Where Temple's bound loses for ¹Σ⁺, ³Σ⁺ and ³Π in He₃H₂⁶⁺ (line, R = 1.5 bohr)

Two electrons move in the continuum around fixed nuclei: He(1), He(2), H(1), He(3) and H(2) lie on a line in that order, with spacing R, where R = 1.5. In atomic units Ĥ = h₁ + h₂ + 1/r₁₂, with h = −∇²/2 − 2/r_He(1) − 2/r_He(2) − 1/r_H(1) − 2/r_He(3) − 1/r_H(2). Energies omit the nuclear repulsion, 3·2/1.5 + 4/1.5 + 1/3 + 2/3 + 4/3 + 2/4.5 + 4/4.5 + 2/6 ≈ 10.667. The point group is C∞v, of whose rotations about the z axis only multiples of 45° are used to sort the states. In each of the sectors ¹Σ⁺ (totally symmetric), ³Σ⁺ and ³Π (transforming like x), the levels are E₀ ≤ E₁ ≤ …, with each multiplet counted once. How is a trial function's residual spread over kinetic energy, and what does weighting it gain?

Bounds are rounded outwards (lower ones and ρ down, upper ones up), and gaps and percentages come from the printed numbers. Gaps, w and w·m are rounded up, and shares of ‖r‖² down.

Certified lower bounds on the levels of h include −4.984 (1σ), −4.491 (2σ), −4.055 (3σ), −2.819 (1π) and −2.468 (2π). Their sums bound the levels of Ĥ, as the repulsion is positive. Bazley's projection, 1/r₁₂ ≥ (Q r₁₂ Q)⁻¹ with Q spanned by the pairs of 31 orbitals, restores part of it:

sector | some low configurations without repulsion | Bazley's E₀ ≥ | Bazley's E₁ ≥
¹Σ⁺ | (1σ)² −9.968, 1σ 2σ −9.475, 1σ 3σ −9.039 | −9.177 | −8.985
³Σ⁺ | 1σ 2σ −9.475, 1σ 3σ −9.039, 2σ 3σ −8.546 | −9.143 | −8.478
³Π | 1σ 1π −7.803, 1σ 2π −7.452, 2σ 1π −7.310 | −7.310 | −7.045

For a normalized ψ of K symmetrized correlated Gaussians, λ = ⟨Ĥ⟩ is an upper bound and r = (Ĥ − λ)ψ is the residual. If λ < ρ ≤ E₁, then (Ĥ − E₀)(Ĥ − ρ) ≥ 0, which gives Temple's E₀ ≥ λ − ‖r‖²/(ρ − λ). Even with half its kinetic energy, h is certified to stay above −8.6. So with T the electrons' kinetic energy and any s > 0, Ĥ + c ≥ (T + s)/2 for c = 17.2 + s/2. Dividing the product by Ĥ + c discounts the residual's short wavelengths, and gives the weighted bound E₀ ≥ λ − μ(ρ + c)/(ρ − λ) for a certified μ ≥ 2⟨r|(T + s)⁻¹|r⟩. Both norms are rounded up far enough to cover the rounding of λ.

Both norms come from m(t) = ⟨r|exp(−tT)|r⟩, in which kinetic energies above about 1/t are damped: ‖r‖² = m(0), and μ must be at least 2∫exp(−st)m(t)dt over t > 0. That integrand is convex, so trapezoids overestimate it, and any μ ≥ Σ w·m will do. The weight w is exp(−st) times the lengths of the intervals beside t, with 2/s for the unbounded one. Each sector's first table has m for several bases, and that sum for the largest, all rounded up. Its second compares some smaller bases' gaps with their error, estimated by the height δ of their λ above the best one.

¹Σ⁺ has ρ = −8.985, s = 5 and c = 19.7:

t | m, K = 16 | m, K = 64 | m, K = 256 | w | w·m
0 | 4.91 | 1.91 | 0.341 | 2.00×10⁻⁵ | 6.82×10⁻⁶
2×10⁻⁵ | not computed | not computed | 0.0425 | 0.000100 | 4.25×10⁻⁶
0.0001 | not computed | 0.714 | 0.0148 | 0.000480 | 7.11×10⁻⁶
0.0005 | 2.32 | 0.272 | 0.00428 | 0.00190 | 8.14×10⁻⁶
0.002 | 1.18 | 0.106 | 0.00150 | 0.00941 | 1.42×10⁻⁵
0.01 | 0.420 | 0.0321 | 0.000381 | 0.0457 | 1.75×10⁻⁵
0.05 | 0.102 | 0.00663 | 6.54×10⁻⁵ | 0.148 | 9.68×10⁻⁶
0.2 | 0.0168 | 0.00104 | 8.05×10⁻⁶ | 0.203 | 1.64×10⁻⁶

The sum is at most 6.94×10⁻⁵. With μ = 6.94×10⁻⁵ and λ = −9.16479 the gap is 6.94×10⁻⁵·10.715/0.17979 ≤ 0.00414, against Temple's 0.341/0.17979 ≤ 1.90. So E₀ ∈ [−9.16893, −9.16479].

K | λ | δ | ‖r‖² | μ | Temple gap/δ | weighted gap/δ
8 | −9.061 | 0.104 | 6.40 | 0.117 | 810 | 159
16 | −9.124 | 0.0408 | 4.91 | 0.0557 | 866 | 105
32 | −9.153 | 0.0118 | 3.31 | 0.0213 | 1670 | 115

³Σ⁺ has ρ = −8.478, s = 5 and c = 19.7:

t | m, K = 16 | m, K = 64 | m, K = 256 | w | w·m
0 | 4.81 | 1.47 | 0.250 | 5.00×10⁻⁶ | 1.25×10⁻⁶
5×10⁻⁶ | not computed | not computed | 0.0448 | 2.00×10⁻⁵ | 8.96×10⁻⁷
2×10⁻⁵ | not computed | not computed | 0.0175 | 9.50×10⁻⁵ | 1.67×10⁻⁶
0.0001 | not computed | 0.395 | 0.00565 | 0.000480 | 2.72×10⁻⁶
0.0005 | 2.14 | 0.135 | 0.00176 | 0.00190 | 3.35×10⁻⁶
0.002 | 1.02 | 0.0488 | 0.000580 | 0.00941 | 5.46×10⁻⁶
0.01 | 0.311 | 0.0136 | 0.000152 | 0.0457 | 6.95×10⁻⁶
0.05 | 0.0694 | 0.00291 | 2.89×10⁻⁵ | 0.148 | 4.28×10⁻⁶
0.2 | 0.0112 | 0.000434 | 3.51×10⁻⁶ | 0.203 | 7.13×10⁻⁷

The sum is at most 2.73×10⁻⁵. With μ = 2.73×10⁻⁵ and λ = −9.137964 the gap is 2.73×10⁻⁵·11.222/0.659964 ≤ 0.000465, against Temple's 0.250/0.659964 ≤ 0.379. So E₀ ∈ [−9.138429, −9.137964].

K | λ | δ | ‖r‖² | μ | Temple gap/δ | weighted gap/δ
2 | −8.648 | 0.490 | 9.51 | 0.498 | 114 | 67
4 | −8.917 | 0.221 | 8.09 | 0.202 | 83 | 23
8 | −9.055 | 0.0830 | 7.17 | 0.119 | 150 | 28
16 | −9.113 | 0.0250 | 4.81 | 0.0429 | 303 | 30
64 | −9.1369 | 0.00106 | 1.47 | 0.00220 | 2105 | 35

³Π has ρ = −7.045, s = 5 and c = 19.7 (its Gaussians also reach ³Φ, which Bazley's bound puts above −6.534):

t | m, K = 16 | m, K = 64 | m, K = 256 | w | w·m
0 | 2.47 | 0.841 | 0.218 | 2.00×10⁻⁵ | 4.36×10⁻⁶
2×10⁻⁵ | not computed | not computed | 0.0296 | 0.000100 | 2.96×10⁻⁶
0.0001 | not computed | 0.268 | 0.0112 | 0.000480 | 5.38×10⁻⁶
0.0005 | not computed | 0.105 | 0.00409 | 0.00190 | 7.78×10⁻⁶
0.002 | 0.572 | 0.0466 | 0.00188 | 0.00941 | 1.77×10⁻⁵
0.01 | 0.209 | 0.0160 | 0.000686 | 0.0457 | 3.14×10⁻⁵
0.05 | 0.0693 | 0.00417 | 0.000171 | 0.148 | 2.54×10⁻⁵
0.2 | 0.0144 | 0.000673 | 2.71×10⁻⁵ | 0.203 | 5.51×10⁻⁶

The sum is at most 0.000101. With μ = 0.000101 and λ = −7.29602 the gap is 0.000101·12.655/0.25102 ≤ 0.00510, against Temple's 0.218/0.25102 ≤ 0.869. So E₀ ∈ [−7.30112, −7.29602].

K | λ | δ | ‖r‖² | μ | Temple gap/δ | weighted gap/δ
4 | −7.139 | 0.157 | 4.67 | 0.176 | 316 | 151
8 | −7.224 | 0.0720 | 3.47 | 0.0735 | 269 | 72
16 | −7.273 | 0.0230 | 2.47 | 0.0333 | 471 | 80

At most 2.72 m(t) of ‖r‖² can lie at kinetic energies T < 1/t, so the rest lies higher. That share is shown for the largest basis, using a lower bound on its ‖r‖². The table also gives the factors by which the error and the two norms fall as K grows, and the enclosure's width relative to the ionization energy (the ion's ground energy, from a separate trial function, less this level's upper bound: −4.982 + 9.164 = 4.182 for ¹Σ⁺, −4.982 + 9.137 = 4.155 for ³Σ⁺, −4.982 + 7.296 = 2.314 for ³Π).

sector | share of ‖r‖² | K | δ falls by | μ by | ‖r‖² by | width | seconds for the largest basis
¹Σ⁺ | 1 − 2.72·0.0148/0.340 ≥ 88% at T > 10000 | 8 → 32 | 8.8 | 5.5 | 1.9 | 0.099% | 39
³Σ⁺ | 1 − 2.72·0.0175/0.249 ≥ 80% at T > 50000 | 8 → 64 | 78 | 54 | 4.9 | 0.011% | 37
³Π | 1 − 2.72·0.0112/0.217 ≥ 85% at T > 10000 | 4 → 16 | 6.8 | 5.3 | 1.9 | 0.22% | 74